Density-matrix conditions for a 10-site piece of the triangular lattice in the Hubbard model

The sites, with one orbital each, lie on a triangular grid:

 1   2   3   4
   5       6
 7   8   9
      10

The 14 nearest-neighbour bonds are 1–2–3–4, 7–8–9–10, 1–5, 2–5, 3–6, 4–6, 5–7, 5–8, 6–9 and 8–10. The Hamiltonian is H = −t Σ hᵢⱼ + U Σ nᵢ↑nᵢ↓, where hᵢⱼ = Σσ (c†ᵢσ cⱼσ + h.c.) hops along a bond. Here t = −1 and U = 8, so energies are in units of |t|.

We bound E₀, the lowest energy of this finite lattice model with 11 electrons and any spin, by minimizing ⟨H⟩ under conditions that every two-electron density matrix obeys. The dual solutions are verified in interval arithmetic.

Bounds are rounded outwards (lower ones down, upper ones up). Gaps, gains and their percentages come from the printed numbers.

The one-electron levels are −2, −1.584, −1.532, −1.283, −0.666, −0.347, 0.477, 1.879, 2.086 and 2.970, so 11 free electrons leave an open shell, with one in the orbital at −0.347. The best determinant found gives E₀ ≤ 3.474 and a Lanczos vector of spin 1/2 over 52,920 determinants gives E₀ ≤ 1.672, a correlation energy of 1.802.

Averaged over spin rotations and the symmetry (1↔10, 2↔9, 3↔6, 5↔8), the one- and two-electron density matrices have 1358 distinct entries, which fix ⟨H⟩ and are tied by ⟨Σnᵢ⟩ = 11 and ⟨c†c(Σnᵢ − 11)⟩ = 0. Condition D asks for ⟨A†A⟩ ≥ 0 for every combination A of products cc, which gives blocks of 55 singlet and 45 triplet pairs. Alone, it lets all 55 electron pairs take the ground state of two electrons with the one-body terms divided by 10. That energy is at least −0.3626 for a singlet and −0.3585 for a triplet, so E₀ ≥ 55×(−0.3626) = −19.9430. This puts 7.79 electrons in one orbital.

Q does the same for c†c†, and G for c†c less a constant, with 100 charge and 100 spin operators. T1 and T2 ask for ⟨A†A + AA†⟩ ≥ 0 with A made of ccc or of c†cc, in which three-electron terms cancel. Here their terms lie on at most two sites or on one of the 20 connected triples. Symmetry splits the blocks further.

conditions | largest block | seconds | E₀ ≥ | gap/correlation energy
DQ | 31 | 1.3 | −2.865 | 252%
DG | 52 | 2.9 | −0.687 | 131%
DQG | 52 | 3.9 | 0.177 | 83%
DQG + T1 | 66 | 5.9 | 0.693 | 54%
DQG + T2 terms within a bond | 52 | 5.2 | 0.363 | 73%
DQG + T2 terms on any two sites | 144 | 6.7 | 0.804 | 48%
DQG + T1 + T2 | 204 | 12 | 1.035 | 35%

The optima found violate the missing conditions by these lowest eigenvalues, for A with a unit vector of coefficients over distinct products of spin orbitals.

optimum | Q (singlet, triplet) | G (charge, spin) | T1 (spin ½, 3/2) | T2 (spin ½, 3/2)
D | −3.8, −3.8 | −17, −35 | −3.6, −2.5 | −23, −22
DQ | imposed | −0.58, −0.77 | −0.15, −0.087 | −0.72, −0.74
DG | −0.20, −0.042 | imposed | −0.16, −0.019 | −0.21, −0.10
DQG | imposed | imposed | −0.054, −0.046 | −0.081, −0.063
DQG + T1 | imposed | imposed | imposed | −0.049, −0.054

A most violated T2 operator at the DQG optimum has 3%, 70% and 27% of its weight on one, two and three sites. Of the 0.858 that T1 and T2 gain together, T1 alone brings 60% and T2 within bonds 22%. Taking one block out of DQG lowers its unrounded bound by 0.837 for Q's singlets, 0.528 for G's spin block, 0.155 for D's singlets, 0.144 for G's charge block and 0.002 for Q's triplets, and by under 0.001 for D's triplets. Some of the uncertified optimal moments compare with the symmetry-averaged trial state's as follows.

moment | DQ | DQG | all five | trial state
⟨n₁⟩ | 1.092 | 1.083 | 1.078 | 1.086
⟨n₂⟩ | 1.094 | 1.101 | 1.097 | 1.098
⟨n₃⟩ | 1.099 | 1.099 | 1.088 | 1.037
⟨n₄⟩ | 1.102 | 1.085 | 1.070 | 1.041
⟨n₅⟩ | 1.118 | 1.133 | 1.158 | 1.201
⟨n₁↑n₁↓⟩ | 0.103 | 0.103 | 0.105 | 0.116
⟨n₂↑n₂↓⟩ | 0.107 | 0.128 | 0.137 | 0.139
⟨n₃↑n₃↓⟩ | 0.109 | 0.123 | 0.125 | 0.074
⟨n₄↑n₄↓⟩ | 0.111 | 0.103 | 0.096 | 0.070
⟨n₅↑n₅↓⟩ | 0.129 | 0.160 | 0.199 | 0.245
⟨h₁₂⟩ | −1.141 | −0.788 | −0.770 | −0.869
⟨h₁₅⟩ | −0.750 | −0.671 | −0.665 | −0.612
⟨h₂₃⟩ | −0.703 | −0.672 | −0.715 | −0.559
⟨h₂₅⟩ | −0.647 | −0.616 | −0.627 | −0.577
⟨h₃₄⟩ | −0.948 | −0.723 | −0.673 | −0.678
⟨S₁·S₂⟩ | −0.977 | −0.341 | −0.333 | −0.437
⟨S₁·S₅⟩ | −0.401 | −0.217 | −0.193 | −0.115
⟨S₂·S₃⟩ | −0.382 | −0.238 | −0.249 | −0.206
⟨S₂·S₅⟩ | −0.277 | −0.127 | −0.113 | −0.060
natural occupation 5 | 1.647 | 1.409 | 1.381 | 1.452
natural occupation 6 | 1.287 | 1.183 | 1.176 | 1.030
natural occupation 7 | 0.257 | 0.646 | 0.675 | 0.599

As U varies, the first three rungs give these lower bounds.

U | best determinant | trial spin | E₀ ≤ | DQ | DG | DQG | last gap/correlation energy
−4 | −27.102 | 1/2 | −28.652 | −149.061 | −30.010 | −29.937 | 83%
1 | −11.479 | 1/2 | −11.611 | −12.137 | −11.706 | −11.681 | 53%
2 | −8.513 | 1/2 | −9.029 | −10.400 | −9.363 | −9.283 | 49%
4 | −3.261 | 1/2 | −4.691 | −7.586 | −5.686 | −5.451 | 53%
8 | 3.474 | 1/2 | 1.672 | −2.865 | −0.687 | 0.177 | 83%
16 | 12.943 | 1/2 | 11.272 | 5.676 | 5.911 | 9.200 | 124%